Proving the ground-state spin of a 2×4 ladder as a site energy varies

The eight sites have one orbital each, and the 10 bonds are 1–2–3–4, 5–6–7–8, 1–5, 2–6, 3–7 and 4–8. The Hamiltonian is H = −t Σ hᵢⱼ + U Σ nᵢ↑nᵢ↓, where hᵢⱼ = Σσ (c†ᵢσ cⱼσ + h.c.) hops along a bond. Here t = 1 and U = 6, so energies are in units of t.

Let H(λ) be this Hamiltonian with the energy of sites 1, 4, 5 and 8 raised by λ. E(S) is the finite model's lowest energy with eight electrons and total spin S. Which spin is lowest at each point of 4 ≤ λ ≤ 6?

Lower bounds are rounded down, intervals where the spin is proved are rounded inwards, and those that contain a crossing outwards. Percentages come from the printed intervals.

Values on a grid prove nothing in between, but each E is a minimum of functions linear in λ, and so is concave. It therefore lies above the chord through any two lower bounds, between their points, and below the straight line ⟨H(λ)⟩ of any one trial state, whose slope is that state's occupation of the shifted sites. The lower bounds below come from verified Cholesky factorizations (the numbers of multiplets are 1764 for S = 0 and 2352 for S = 1; 15 s in all), and the lines from the lowest state at each point, rounded upwards.

λ | E(0) ≥ | line above E(0) | E(1) ≥ | line above E(1) | other spins ≥
4 | 11.3719 | −2.2257 + 3.3995λ | 11.5592 | −1.7166 + 3.319λ | 12.1561
5 | 14.5716 | −0.3195 + 2.9783λ | 14.6511 | 0.4182 + 2.8466λ | 15.3437
5.5 | 16.0004 | 0.943 + 2.7378λ | 16.0096 | 1.7778 + 2.5877λ | 16.8045
5.6 | 16.2719 | 1.2007 + 2.6913λ | 16.2658 | 2.0631 + 2.5363λ | 17.0861
6 | 17.3135 | 2.1899 + 2.5207λ | 17.2398 | 3.2275 + 2.3354λ | 18.1790

The lines above E(0) from λ = 4 and 5 meet at λ ≈ 4.52564, at a height of 13.1592. The nearest rival chord, under E(1), is at 13.1844 there and clears both ends too, so S = 0 on that whole interval. Between λ = 5.5 and 5.6, the chord under E(1) minus the line 0.943 + 2.7378λ above E(0) goes from 0.0087 to −0.00888, which gives S = 0 from 5.5 up to 5.549. Between λ = 5.6 and 5.5, the chord under E(0) minus the line 2.0631 + 2.5363λ above E(1) goes from 0.00552 to −0.01235, which gives S = 1 from 5.6 down to 5.57. The points were chosen one at a time, each near the middle of a long stretch that was still open. Using every interval's chords and the lines from its two ends, they decide this much:

point added | proved | share of the range left open
4 and 6 | S = 0 on (4, 4.33); S = 1 on (5.89, 6) | 78%
5 | S = 0 on (4, 5.2); S = 1 on (5.82, 6) | 31%
5.5 | S = 0 on (4, 5.53); S = 1 on (5.75, 6) | 11%
5.6 | S = 0 on (4, 5.55); S = 1 on (5.57, 6) | 1.0%

The singlet and the triplet cross somewhere in 5.55 ≤ λ ≤ 5.57. At λ = 5.6 their lines' slopes are 2.6913 and 2.5363, so raising λ favours the triplet.